Two qubits with XX coupling, and two modes with anisotropic and transverse coupling

With Pauli matrices X, Y, Z and untruncated oscillators a and b, in units of a's quantum,
H = 1.5(Z₁ + Z₂) + 0.5X₁X₂ + a†a + 0.5b†b + [(0.4(X₁ + X₂) − 0.2i(Y₁ + Y₂))a† + h.c.] + 0.6X₁(b + b†).
Bound the ground energy E from below, by sums of squares and by constraints on the ground state's moments.

Bounds are rounded outwards (lower ones down, upper ones up). Gaps and percentages come from the printed numbers, unless stated otherwise.

H is real and commutes with Z₁Z₂(−1)^(a†a + b†b). A Ritz state with up to 12 quanta gives E ≤ −3.20157980, which is S ≈ 0.160 below the uncoupled level at −3.0414. Dropping the squares A†A with A = 0.4(X₁ + X₂) − 0.2i(Y₁ + Y₂) + a and 0.5A†A with A = 1.2X₁ + b leaves −1.12 + 1.34(Z₁ + Z₂) + 0.18X₁X₂ − 0.08Y₁Y₂, so E ≥ −3.8126, a gap of 3.8 S.

Any other squares A†A may be dropped too, if what remains acts on the qubits alone. Letting A combine a, a†, b, b† and qubit operators of the same symmetry gives −3.2264, closing 96% of that gap. Further terms in A, the best pair first, with the runners-up in brackets:
Z₁b and Z₁b†: −3.2079, 99% closed (in their place, the pair with Z₁Z₂b would reach about −3.2093 and that with Y₁Y₂b −3.2236).

Pruned and rounded, such a certificate is H = R + Σ Qᵢⱼvᵢ†vⱼ, with Q positive semidefinite and given by its lower triangle:
v = (X₁, iY₁, X₂, iY₂, a, a†, b, b†),
Q = [0.989; −0.75, 0.603; 0.25, −0.092, 0.79; −0.13, 0, −0.75, 0.729; 0.361, −0.232, 0.338, −0.256, 0.988; 0.039, −0.032, 0.062, −0.056, 0, 0.012; 0.36, −0.221, −0.002, 0.029, −0.022, −0.018, 0.385; 0.24, −0.221, 0.002, 0.029, 0.018, 0.022, 0, 0.115].
Expanding reproduces H's terms with oscillators, for example:
X₁a: 0.361 + 0.039 = 0.4
iY₁a: 0.232 − 0.032 = 0.2
X₂a: 0.338 + 0.062 = 0.4
iY₂a: 0.256 − 0.056 = 0.2
X₁b: 0.36 + 0.24 = 0.6
a†a: 0.988 + 0.012 = 1
b†b: 0.385 + 0.115 = 0.5
iY₁b: 0.221 − 0.221 = 0
X₂b: −0.002 + 0.002 = 0
iY₂b: −0.029 + 0.029 = 0
What remains is R = −3.238, so E ≥ −3.238. This short version closes 94% of the first gap.

Allowing every A that is linear in the oscillators is the same as minimizing ⟨H⟩ over moments of degree 2 with all ⟨A†A⟩ ≥ 0, and gives −3.2073. An eigenstate also has ⟨[H, O]⟩ = 0, which that optimum violates. Of the most violated cases, these four gain most, with shares from unrounded bounds:
[H, X₁b] = −0.6 − 0.5X₁b + 3iY₁b + 0.4(Z₁ab − Z₁a†b) has the mean 0.025. Imposed alone, it closes 6.5% of what is left.
[H, X₁Z₂b] = −0.6Z₂ − iY₂b − 0.5X₁Z₂b + 3iY₁Z₂b − 0.4(X₁X₂ab − X₁X₂a†b − Z₁Z₂ab + Z₁Z₂a†b) − 0.8i(X₁Y₂ab + X₁Y₂a†b) has the mean −0.024. Imposed alone, it closes 5.6% of what is left.
[H, X₂b] = −0.6X₁X₂ − 0.5X₂b + 3iY₂b + 0.4(Z₂ab − Z₂a†b) has the mean −0.011. Imposed alone, it closes 1.3% of what is left.
[H, iY₁Z₂b] = −0.6Z₁Z₂ + 3X₁Z₂b − 0.5iY₁Z₂b − 0.4i(Y₁X₂ab − Y₁X₂a†b) + 0.8(Y₁Y₂ab + Y₁Y₂a†b − Z₁Z₂ab − Z₁Z₂a†b) − 1.2(Z₁Z₂b² + Z₁Z₂b†b) has the mean −0.025. Imposed alone, it closes 1.0% of what is left.
A ground state has ⟨O†[H, O]⟩ ≥ 0 as well, since O cannot lower its energy. The cases that limit the fourth moments are
O = a²: ⟨0.8(X₁a†²a + X₂a†²a) − 0.4i(Y₁a†²a + Y₂a†²a) + 2a†²a²⟩ ≤ 0.
O = ab: ⟨0.6X₁a†b†a + 0.4(X₁a†b†b + X₂a†b†b) − 0.2i(Y₁a†b†b + Y₂a†b†b) + 1.5a†b†ab⟩ ≤ 0.
O = b²: ⟨1.2X₁b†²b + b†²b²⟩ ≤ 0.

In the table O runs over the products whose commutator fits the degree, and ⟨Oᵢ†[H, Oⱼ]⟩ is a positive matrix.
constraints | moments | lower bound | gap/S | time
degree 2: squares | 65 | −3.2073 | 0.036 | 20 ms
and [H, O] | 65 | −3.20250 | 0.0058 | 20 ms
and O†[H, O] | 65 | −3.20250 | 0.0058 | 40 ms
degree 4: squares alone | 291 | −3.2073 | 0.036 | 0.3 s
and O†[H, O] for O = a², ab, b² | 291 | −3.20184 | 0.0016 | 0.2 s
and [H, O] | 291 | −3.201637 | 3.6e-4 | 0.3 s
and O†[H, O] | 291 | −3.20157983* | 1.9e-7 | 0.9 s
*Proved, but the solver was too inaccurate to tell whether these constraints give more.
Squares of degree 4 alone gain nothing, as their quartic terms cannot cancel. The solver's residuals are bounded with the ground state's ‖aᵏψ‖ ≤ 1.2ᵏ and ‖bᵏψ‖ ≤ 1.2ᵏ, which follow from taking those powers for O. Maximizing ⟨H⟩ under the last row's constraints gives E ≤ −3.2015796 with no trial state.

With ⟨H⟩ held below the Ritz bound, the sixth row encloses these moments of the equal mixture of ground states:
moment | first row's optimum (uncertified) | proved
⟨Z₁⟩ | −0.856 | [−0.8713, −0.8708]
⟨Z₂⟩ | −0.985 | [−0.9853, −0.9851]
⟨X₁X₂⟩ | −0.143 | [−0.1446, −0.1445]
⟨X₁a⟩ | −0.097 | [−0.0869, −0.0865]
⟨iY₁a⟩ | 0.032 | [0.0324, 0.0325]
⟨X₂a⟩ | −0.031 | [−0.0332, −0.0330]
⟨iY₂a⟩ | 0.043 | [0.0433, 0.0434]
⟨X₁b⟩ | −0.376 | [−0.3348, −0.3338]
⟨a²⟩ | 0.067 | [0.0630, 0.0632]